A spin glass with unequal bonds on the diamond lattice, repeating every 24 sites

The infinite diamond lattice has sites (0,0,0), (1,1,1), repeated with periods (2,2,0), (2,0,2) and (0,2,2), with metric R² = x² + y² + z². Spins σ = ±1 have H = −Σ J σσ′, with bonds on the pairs at R² = 3. The couplings have periods (6,6,0), (4,0,4) and (0,4,4). A cell's sites are a (0,0,0), b (2,2,0), c (4,4,0), d (1,1,1), e (3,3,1), f (5,5,1), g (2,0,2), h (0,2,2), i (4,2,2), j (2,4,2), k (6,4,2), l (4,6,2), m (3,1,3), n (1,3,3), o (5,3,3), p (3,5,3), q (7,5,3), r (5,7,3), s (2,2,4), t (4,4,4), u (6,6,4), v (3,3,5), w (5,5,5), x (7,7,5). Two letters name a bond, which may cross into the next cell. Unless listed, J = 1.

Sample 1: J = −1 on ad, cr, dh, ei, fk, hv, im, jw, ko, sx; J = −2 on am, ce, dg, jn, kq; J = 2 on hr, lx, ns, ot, tw; J = −3 on an, be, fl, kx, sv; J = 3 on cf, cq, hn, ms.
Sample 2: J = −1 on be, bo, cf, cr, ei, ej, gq, hn, qu; J = −2 on lr, ru, sx, tw; J = 2 on an, bd, cq, dg, gm, gv, jn, kx, lx, uw; J = −3 on ce, hv, io; J = 3 on am, bp, hr, lp, ot, sv, ux.
Sample 3: J = −1 on am, cr, kq, lp, lx, ns, pt, qu, sv, ux; J = −2 on be, fk; J = 2 on bp, cq, ei, gm, gv, lr, tv, tw; J = 3 on af, an, hr, io, iw, jn, sx.
Sample 4: J = −1 on bd, dg, ej, gq, hr, io, jn, jp, jw, kx, lr, pt, qu, sx, ux; J = −2 on bo, bp, ei; J = 2 on be, hn, im, lx, ms, tw; J = −3 on hv, ot, ru, sv; J = 3 on af, am, fk, gm.

Bound each sample's ground-state energy per cell, E₀, over all configurations of the infinite lattice.

Per cell, E = −S + 2W, where S is the sum of the strengths |J|, and W is that sum over the broken (positive) terms. A loop with a negative product of J is frustrated: it must break a bond. If such loops are weighted so that those through each term add to at most its strength, their total weight is at most W. Those tried here repeat no letter, and loops must close in the infinite lattice.

Sample 1 has S = 76. Its shortest candidates have 6 terms (adboim, adbpjn, adhrlf, adhvsm, afcqgm, aflxsm, amgvhn, amiwjn, bdgvtp, bdhnje, becrlp, boiwjp, ceiwur, cfkxur, cflxuq, cqkxlr, eimsnj, eiotpj, fkotpl, fkqurl, gmiwtv, gmsxuq, hnjwtv, hnsxur, hrlxsv, jplxuw), and the best weights give W ≥ 15/2. Breaking af, hv, ux in every cell and bd, cr, ej, fk, im, iw, jp, lr, pt in 1/2 of the cells would pay for these, but gives adbotvsm only 1/2 of a break. Allowing up to 8, 10 terms (62, 320 candidates) gives 111/14, 8.
The certificate puts weight 1/2 on adhvsm, adbpjn, aflxsm, boiwjp, bdhnje, cflxuq, cqkxlr, eimsnj, fkqurl, fkotpl, gmiwtv, hnsxur, hnjwtv, amgqcrhn, ceiotplf, aflxkqgvsm. So E₀ ≥ −76 + 2·8 = −60.
Setting σ = −1 only on b, c, d, f, i, o, q, r, t, u, v, w, and reversing all spins with each step of (6,6,0) or (0,4,4), breaks am, iw, jn, lr, pt, ux, so W = 8 and E₀ = −60. The shortest loops proved 94% of W. A ground state can break terms with spare strength only at zero density, and here these are an, be, bo, ce, cf, cq, dg, hn, hr, ko, kq, kx, ms, ns, ot, sv, tw, uw.

Sample 2 has S = 82. Its shortest candidates have 6 terms (adgqkf, adhrlf, adhvsm, afcrhn, afkxsn, aflxsm, bdhnje, becqko, beiwtp, bokxlp, cejplf, cejwuq, cfkxur, cqgvhr, dgmsnh, dgqurh, eiotpj, fkqurl, gmiwtv, gmsxuq, hnjwtv, hnsxur, hrlxsv, imsvto, iokxuw, lptwur), and the best weights give W ≥ 17/2. Breaking ej, ko in every cell and cr, dh, fk, gq, hn, iw, lr, ms, pt, sx, tv in 1/2 of the cells would pay for these, but gives amgvtwjn only 1/2 of a break. Allowing up to 8 terms (62 candidates) gives 9.
The certificate puts weight 3/2 on hrlxsv; 1 on amgvtwjn; 1/2 on adhvsm, adgqkf, beiwtp, bokxlp, cqgvhr, cejplf, dgmsnh, eiotpj, fkqurl, hnsxur, iokxuw, afcrhvgm, becquwto. So E₀ ≥ −82 + 2·9 = −64.
Setting σ = +1 only on e, h, o, r, t breaks cf, dh, gq, ko, pt, qu, sx, tv, so W = 9 and E₀ = −64. The shortest loops proved 94% of W. Strength is spare on am, an, bd, bp, ce, cq, dg, im, io, jn, kx, lp, ot, ru, sv, uw, ux.

Sample 3 has S = 72. Its shortest candidates have 6 terms (adboim, afcqgm, afcrhn, amgvhn, amiwjn, bdgmie, bdgvtp, bdhnje, becrlp, bejwto, ceiokf, ceiwur, cejplf, cejwuq, cfkxur, cflxuq, cqgvhr, cqkxlr, dgmsnh, dgqurh, eimsnj, eiotpj, fkotpl, fkqurl, imsvto, iokxuw, jnsvtp, jplxuw), and the best weights give W ≥ 15/2. Breaking am, cr, dg, ej, ko, sv in 3/4 of the cells, fl in 1/2 of the cells and bd, cf, hv, jp, jw, kq, lp, ms, qu, uw in 1/4 of the cells would pay for these, but gives adhruqkf only 1/2 of a break. Allowing up to 8 terms (60 candidates) gives 8.
The certificate puts weight 1 on cqgvhr, ceiokf, fkqurl, amgvtwjn, boiwuxlp; 1/2 on bdhnje, bdgmie, dgmsnh, eiotpj, imsvto, jnsvtp. So E₀ ≥ −72 + 2·8 = −56.
Setting σ = +1 only on b, k, p, s, x breaks am, bd, bo, cr, jp, ko, ms, qu, so W = 8 and E₀ = −56. The shortest loops proved 94% of W. Strength is spare on ad, af, an, be, bp, cq, hr, iw, jn, kx, lr, sx, tw.

Sample 4 has S = 73. Its shortest candidates have 6 terms (adboim, afcqgm, afcrhn, aflxsm, amgvhn, bdgmie, bdhnje, becqko, beiwtp, boiwjp, bokxlp, cejwuq, cfkxur, cqgvhr, dgmsnh, dgqurh, eimsnj, fkqurl, hnjwtv, hrlxsv, imsvto, iokxuw, jplxuw, lptwur), and the best weights give W ≥ 9. Breaking an, cq, dg, io, jn in every cell and fl, iw, kx, lr, lx, pt, ux in 1/2 of the cells would pay for these, but gives adhruqkf no break. Allowing up to 8, 12 terms (60, 938 candidates) gives 19/2, 19/2.
The certificate puts weight 1 on amgvhn, beiwtp; 1/2 on adboim, aflxsm, afcqgm, bokxlp, bdgmie, cfkxur, dgmsnh, eimsnj, hnjwtv, hrlxsv, imsvto, jplxuw, adhruqkf; 1/4 on becqko, fkqurl, becquwto, fkotwurl. So E₀ ≥ −73 + 2·(19/2) = −54.
Setting σ = +1 only on b, c, e, j, q, r, t, v, x breaks cf, dg, ej, gv, io, kq, lx, tw, so W = 10 and E₀ ≤ −53. The bounds differ by 5.0% of the cost 2W, because ej, of strength 1, carries only weight 1/2. Other loops, and larger cells of spins (except copies of one cell with alternating signs), were not tried.

All this took 2 s.